Blume–Capel model on the oblique lattice, with J₁, J₂, J₃, h and D

The infinite oblique lattice consists of the integer points (x, y), with metric R² = 3x² + 2xy + 4y². Each site has a spin S = 0 or ±1, and H = Σ J SᵢSⱼ + Σ D Sᵢ² − Σ h Sᵢ, counting each pair once, with couplings labelled by symmetry class.

class | R² | example | pairs per site
1 | 3 | (0,0) to (1,0) | 1
2 | 4 | (0,0) to (0,1) | 1
3 | 5 | (1,0) to (0,1) | 1

Bound the ground-state energy per site, E₀, for (J₁, J₂, J₃, h, D) = (−4, 3, 4, 9, 1), (10, 4, 5, 37, 2), (5, 3, 2, 1, 1) and (4, 2, 2, 1, 4).

With spatial averages M = ⟨S⟩, Q = ⟨S²⟩ and C = ⟨SᵢSⱼ⟩, the energy per site is E = J₁C₁ + J₂C₂ + J₃C₃ − hM + DQ. An inequality that holds in every state of a small cluster can be averaged over all the cluster's symmetry images. That makes it a linear constraint on these moments in any configuration, periodic or not. Below, a, b, c, … are the values on a cluster's sites, in order, and brackets give the classes of their pairs. Each step adds a constraint that the last optimum violates, and minimizes E again. The steps were picked from a wider search, with the final certificate known.

For (−4, 3, 4, 9, 1), E = −9M + Q − 4C₁ + 3C₂ + 4C₃. Term by term, E ≥ −20 at the moments (M, Q, C₁, C₂, C₃) = (1, 0, 1, −1, −1).
On the site a (0,0), the integer N = a has ⟨N⟩ = M and ⟨N²⟩ = Q, so N(N−1) ≥ 0 gives L₁ = −M + Q ≥ 0. It was −1 at the last optimum; now linear programming gives E ≥ −19 at (1, 1, 1, −1, −1).
On (0,0), (0,1) [in class 2], (a+b−1)(a+b−2) ≥ 0 gives L₂ = 1 − 3M + Q + C₂ ≥ 0. It was −2; now E ≥ −13 at (1, 1, 1, 1, −1).
On (1,0), (0,1) [in class 3], (a+b)(a+b−1) ≥ 0 gives L₃ = −M + Q + C₃ ≥ 0. It was −1; now E ≥ −35/3 at (1/3, 1, 1, −1, −2/3).
On the sites of L₂, (a+b)(a+b−1) ≥ 0 gives L₄ = −M + Q + C₂ ≥ 0. It was −1/3; now E ≥ −11 at (1/2, 1, 1, −1/2, −1/2).
On the sites of L₃, −a − b + ab ≥ −1 in all 3² states, so L₅ = 1 − 2M + C₃ ≥ 0. It was −1/2; now E ≥ −10 at (0, 1, 1, −1, −1).
The certificate is E + 10 = 2L₃ + 3L₄ + 2L₅ + 4(1 − Q) + 4(1 − C₁), in which no term is negative. From above, a search of periodic cells suggests S = −1 where y ≡ 0 mod 2; otherwise S = +1 (2-site cell). Per cell SᵢSⱼ sums to 2 over 2, −2 over 2 and −2 over 2 pairs, which matches the optimum, so E₀ = −10.
Relative to the ordering energy (a uniformly random configuration’s energy minus this one’s), 2/3 + 10 = 32/3, the gap went 94%, 84%, 28%, 16%, 9.4%, 0, and dropping one constraint reopens it to 4.7% (L₄) or 9.4% (L₅). Dropping just L₃ costs nothing. For general couplings the multipliers are J₂ + 2J₃ − h on L₃, J₂ on L₄, h − J₂ − J₃ on L₅, 2J₂ + 2J₃ − h − D on (1 − Q) and −J₁ on (1 − C₁). Varying h alone, the proof holds for 7 ≤ h ≤ 11.

For (10, 4, 5, 37, 2), E = −37M + 2Q + 10C₁ + 4C₂ + 5C₃. With L₁ to L₅, E ≥ −36 at (1, 1, −1, 1, 1).
On (0,0), (1,0) [in class 1], −a − b + ab ≥ −1 in all 3² states, so L₆ = 1 − 2M + C₁ ≥ 0. It was −2; now E ≥ −37/2 at (1/2, 1, 0, −1/2, 0).
On the sites of L₂, −a − b + ab ≥ −1 in all 3² states, so L₇ = 1 − 2M + C₂ ≥ 0. It was −1/2; now E ≥ −35/2 at (1/2, 1/2, 0, 0, 0).
On the triangle a (0,0), b (1,0), c (0,1) [ab in class 1; ac in 2; bc in 3], (a+b+c−1)(a+b+c−2) ≥ 0 gives L₈ = 2 − 9M + 3Q + 2C₁ + 2C₂ + 2C₃ ≥ 0. It was −1; now E ≥ −17 at (2/3, 2/3, 1/3, 1/3, 1/3).
The certificate is E + 17 = (1/2)L₁ + 4L₅ + 9L₆ + 3L₇ + (1/2)L₈. Take S = 0 where x − y ≡ 0 mod 3; otherwise S = +1 (3-site cell). Per cell SᵢSⱼ sums to 1 over 3, 1 over 3 and 1 over 3 pairs, which matches the optimum, so E₀ = −17.
Relative to the ordering energy, 4/3 + 17 = 55/3, the gap went 104%, 8.2%, 2.7%, 0, and dropping one constraint reopens it to 22% (L₅), 59% (L₆), 5.5% (L₇) or 2.7% (L₈). Dropping just L₁ costs nothing. The simpler choice of S = +1 everywhere has moments (1, 1, 1, 1, 1), so the certificate's nonzero term is L₈ = 2, and it lies (1/2)·2 = 1 above the lower bound.

For (5, 3, 2, 1, 1), E = −M + Q + 5C₁ + 3C₂ + 2C₃. With L₁ to L₈, E ≥ −9 at (−1/6, 5/6, −1, −1, −1).
On the sites of L₈, (3a+2b+2c)(3a+2b+2c−1) ≥ 0 gives L₉ = −7M + 17Q + 12C₁ + 12C₂ + 8C₃ ≥ 0. It was −50/3; now E ≥ −6 at (−1, 1, −1, −1, 0).
On the sites of L₈, (3a+2b+c)(3a+2b+c+1) ≥ 0 gives L₁₀ = 3M + 7Q + 6C₁ + 3C₂ + 2C₃ ≥ 0. It was −5; now E ≥ −221/43 at (1/43, 1, −41/43, −41/43, 65/86).
On the sites of L₈, (3a+2b+c)(3a+2b+c−1) ≥ 0 gives L₁₁ = −3M + 7Q + 6C₁ + 3C₂ + 2C₃ ≥ 0. It was −6/43; now E ≥ −61/12 at (0, 1, −11/12, −1, 3/4).
On the sites of L₈, ab + ac + bc ≥ −1 in all 3³ states, so L₁₂ = 1 + C₁ + C₂ + C₃ ≥ 0. It was −1/6; now E ≥ −5 at (0, 1, −1, −1, 1).
The certificate is E + 5 = L₄ + 2L₁₂ + 3(1 + C₁). Take S = −1 where x + y ≡ 0 mod 2; otherwise S = +1 (2-site cell). Per cell SᵢSⱼ sums to −2 over 2, −2 over 2 and 2 over 2 pairs, which matches the optimum, so E₀ = −5.
Relative to the ordering energy, 2/3 + 5 = 17/3, the gap went 71%, 18%, 2.5%, 1.5%, 0, and dropping one constraint reopens it to 1.5% (L₁₂). Dropping just L₄ costs nothing. For general couplings the multipliers are (7J₂ − 7J₃ − D)/6 on L₄, (5J₃ + 3h + 2D − 5J₂)/6 on L₆, (J₃ + D − J₂)/6 on L₁₀, (J₂ + 2J₃ − D)/3 on L₁₂ and (2J₁ + 3J₂ − 5J₃ − h − 2D)/2 on (1 + C₁). Varying D alone, the proof holds for 1 ≤ D ≤ 4.

For (4, 2, 2, 1, 4), E = −M + 4Q + 4C₁ + 2C₂ + 2C₃. With L₁ to L₁₂, E ≥ −1 at (0, 3/4, −1, 3/4, −3/4).
On the sites of L₆, (a+b)(a+b−1) ≥ 0 gives L₁₃ = −M + Q + C₁ ≥ 0. It was −1/4; now E ≥ −4/5 at (0, 3/5, −3/5, 1/5, −3/5).
On the sites of L₈, a² + b² + 2ab + ac + bc ≥ 0 in all 3³ states, so L₁₄ = 2Q + 2C₁ + C₂ + C₃ ≥ 0. It was −2/5; now E ≥ −1/4 at (1/4, 3/4, −1/2, −1/4, −1/4).
On the parallelogram a (0,0), b (1,0), c (0,1), d (1,1), add these lines, whose means follow the arrows:
  −(a + d) − 2(b + c) → −6M
  3b² + 2c² + a² → 6Q
  4ab + 2cd → 6C₁
  2ac + bd → 3C₂
  4bc → 4C₃
Over 3⁴ states the least sum is −1, so L₁₅ = 1 − 6M + 6Q + 6C₁ + 3C₂ + 4C₃ ≥ 0. It was −3/4; now E ≥ −3/16 at (3/16, 13/16, −5/8, −1/2, 1/8).
On the parallelogram a (0,0), b (1,0), c (−1,1), d (0,1), add:
  −(b + c) − 2(a + d) → −6M
  3a² + 2d² + b² → 6Q
  4ab + 2cd → 6C₁
  4ad → 4C₂
  2bd + ac → 3C₃
Over 3⁴ states the least sum is −1, so L₁₆ = 1 − 6M + 6Q + 6C₁ + 4C₂ + 3C₃ ≥ 0. It was −5/8; now E ≥ −1/7 at (1/7, 3/7, −2/7, −1/7, −1/7).
The certificate is E + 1/7 = (1/7)L₁₃ + (3/2)L₁₄ + (1/14)L₁₅ + (1/14)L₁₆. Take S = −1 where 2x + y ≡ 0, 3 mod 7; S = 0 for 4, 6; otherwise S = +1 (7-site cell). Per cell SᵢSⱼ sums to −4 over 7, −1 over 7 and −1 over 7 pairs, and the moments are (1/7, 5/7, −4/7, −1/7, −1/7), so E₀ = −1/7.
Relative to the ordering energy, 8/3 + 1/7 = 59/21, the gap went 31%, 23%, 3.8%, 1.6%, 0, and dropping one constraint reopens it to 1.2% (L₁₃), 16% (L₁₄), 2.0% (L₁₅) or 1.6% (L₁₆). The simpler choice of S = −1 where x ≡ 0 mod 2; otherwise S = +1 (2-site cell) has moments (0, 1, −1, 1, −1), so the certificate's nonzero term is L₁₆ = 2, and it lies (1/14)·2 = 1/7 above the lower bound.

The searches whose results were kept took 0.3 s.